Error bounds on the dipole moment μ_z of PS⁺

PS⁺ has a bond of 1.83 Å, with z pointing from P to S. Ĥ is the Coulomb Hamiltonian of 10 electrons (20 more are frozen) in 8 orbitals: 7σ² 8σ² 9σ² 3π⁴ of Hartree–Fock (RHF) in cc-pVTZ, and the span of their 3 most occupied MP2 natural virtuals. Its rounded integrals define a finite-basis problem, not the continuum one. Energies are in mEh, with totals counted from E(RHF) = −738.006 Eh. The Fock levels are 7σ −1308 (64% on S), 8σ −956 (54% on P), 9σ −739 (55% on P), 3π −702 (67% on S), 4π −190 (63% on P) and 10σ 127 (53% on P). Percentages are uncertified weights of orbitals on atoms and, below, of vectors in excitations i → a of the RHF determinant (only the largest are listed).

ψ is the lowest of 328 ¹A₁ states (in C₂v), and A is the dipole moment μ_z, Σqz over all charges q, about the centre of nuclear charge (in D). Operators are projected on these states. Enclose ⟨A⟩ in ψ from the means E, a and standard deviations σ, Δ of Ĥ, A in trial states φ: the normalized Møller–Plesset wavefunctions through a given order. A sharp floor under the second level may be used. Bounds are rounded outwards. Widths are taken from the printed bounds; other table entries, intermediate steps and diagnostics use unrounded values.

As an exception, ratios quoted in the text come from the printed numbers. Bounds on sin θ are rounded up, and the worst-case cos θ down.

The one-electron matrix of A has the rounded eigenvalues −7.01, −4.15 (×2), −2.38, 1.88, 3.49 (×2), 7.27, and the frozen electrons add 2.83. Filling the unrounded ones from either end with 5 pairs gives A₋ = −28.8 ≤ A ≤ A₊ = 30.4. Shell by shell, RHF gives 2.834 (frozen electrons) − 2×1.191 (7σ) + 2×0.245 (8σ) + 2×1.168 (9σ) − 4×1.262 (3π) ≈ −1.77. The determinant's Δ² = 4×3.70² (3π → 4π) + 2×3.69² (9σ → 10σ) + … ≈ 9.10², and its σ² = 337² is 37% 3π² → 4π², 26% 9σ 3π → 4π 10σ and 9.5% 7σ 3π → 4π 10σ. The second ¹A₁ level (94% 3π → 4π), rounded down, is β = 139. A verified Cholesky factorization of Ĥ − β plus a rank-one term proves that only ψ lies below it (this step needs the whole matrix, and is not timed below).

Write ψ = φ cos θ + χ sin θ, with χ ⊥ φ. Any admixture of levels above β adds to the spread of φ's energy, so (Temple, Eckart) tan θ ≤ σ/(β − E), which for order 1 is 142.7/(139 + 83.0): at worst, sin θ = 0.541 and cos θ = 0.8410. If B ⪰ 0 has mean b in φ, Cauchy–Schwarz gives ⟨B⟩ ≥ ⟨ψ|B|φ⟩²/b ≥ (b cos θ − Δ sin θ)²/b for a positive bracket (Weinhold). Here a = −1.59 and Δ = 7.015. For B = A + 28.8 the bracket is 27.21×0.8410 − 7.015×0.541 = 19.09, so ⟨A⟩ ≥ −28.8 + 19.09²/27.21 ≈ −16. For B = 30.4 − A the bracket is 31.99×0.8410 − 7.015×0.541 = 23.11, so ⟨A⟩ ≤ 30.4 − 23.11²/31.99 ≈ 14.

The same steps for each trial state, with the milliseconds taken to find it, give:
φ | dimension | ms | E | σ | a | Δ | sin θ ≤ | lower | upper
RHF | 1 | <0.1 | 0.0 | 337 | −1.77 | 9.10 | 0.925 | −28.7 | 30.0
order 1 | 44 | 0.2 | −83.0 | 143 | −1.59 | 7.01 | 0.541 | −15.4 | 13.7
order 2 | 251 | 0.2 | −92.6 | 52.1 | −1.29 | 6.83 | 0.220 | −5.5 | 3.1
order 3 | 328 | 0.3 | −94.2 | 22.1 | −1.44 | 6.76 | 0.0946 | −3.0 | 0.2
order 4 | 328 | 0.3 | −94.5 | 10.1 | −1.37 | 6.74 | 0.0432 | −2.0 | −0.7
order 6 | 328 | 0.4 | −94.6 | 2.55 | −1.37 | 6.73 | 0.0110 | −1.52 | −1.21
order 8 | 328 | 0.6 | −94.6 | 0.790 | −1.366 | 6.73 | 0.00339 | −1.412 | −1.319

The RHF value, −1.7717, is first excluded by order 6, and order 8 proves that correlation in this space raises ⟨A⟩ by 0.359 to 0.453 D. ⟨A⟩ is negative, as order 4 is the first to prove. The width at order 8 is 23% of 0.408, the distance from RHF's −1.772 to the uncertified true −1.364.

Diagonalization (uncertified) gives E₀ = −94.60 and ⟨A⟩ = −1.3637, and locates the slack. For some of the trial states, the table compares the bound on sin θ that an exact E₀ would allow with the true value, and then shows what the error χ is made of and how much it changes ⟨A⟩:
φ | E − E₀ | Eckart's √((E − E₀)/(β − E₀)) | true sin θ | χ | unsigned cosine of χ and (A − a)φ | linear term, sin 2θ ⟨χ, Aφ⟩ | ⟨A⟩ − a
order 1 | 12 | 0.23 | 0.11 | 45% doubles | 0.14 | 0.20 | 0.22
order 2 | 2.0 | 0.092 | 0.050 | 66% doubles | 0.12 | −0.080 | −0.074
order 3 | 0.45 | 0.044 | 0.027 | 68% doubles | 0.21 | 0.077 | 0.078
order 4 | 0.12 | 0.023 | 0.015 | 76% doubles | 0.024 | 0.0047 | 0.0050
order 6 | 0.010 | 0.0067 | 0.0047 | 77% doubles | 0.082 | 0.0052 | 0.0052

At order 2, the bound on sin θ is 4.4 times the truth: it allows for an error only 234 above E₀, while the root-mean-square excitation is 1040. For order 2, (A − a)φ is 84% singles and χ mainly doubles, and taking the two as parallel overstates the linear term 8.3-fold.

With order 8's sin θ ≤ 0.00339, other observables are bounded too:
observable | range | RHF | a | Δ | lower | upper
number of promoted electrons, the total occupation of the orbitals that RHF leaves empty | [0, 6] | 0 | 0.1823 | 0.602 | 0.1782 | 0.1864
quadrupole moment Θ_zz, ½Σq(3z² − r²) over all charges q, about the centre of nuclear charge (in ea₀²) | [−12.4, 23.5] | 4.713 | 4.699 | 5.22 | 4.663 | 4.735

Varying P–S, with new orbitals, order 8 gives:
P–S | β − E | σ | sin θ ≤ | range | a | Δ | lower | upper
1.60 Å | 312 | 0.307 | 0.000986 | [−28.2, 25] | −0.792 | 6.16 | −0.804 | −0.779
1.83 Å | 234 | 0.790 | 0.00339 | [−28.8, 30.4] | −1.366 | 6.73 | −1.412 | −1.319
2.10 Å | 164 | 13.5 | 0.0821 | [−31.1, 35.7] | −1.9 | 7.21 | −3.3 | −0.4
2.50 Å | −1819 | 1220 | no bound | – | – | – | – | –
2.90 Å | −1251 | 1400 | no bound | – | – | – | – | –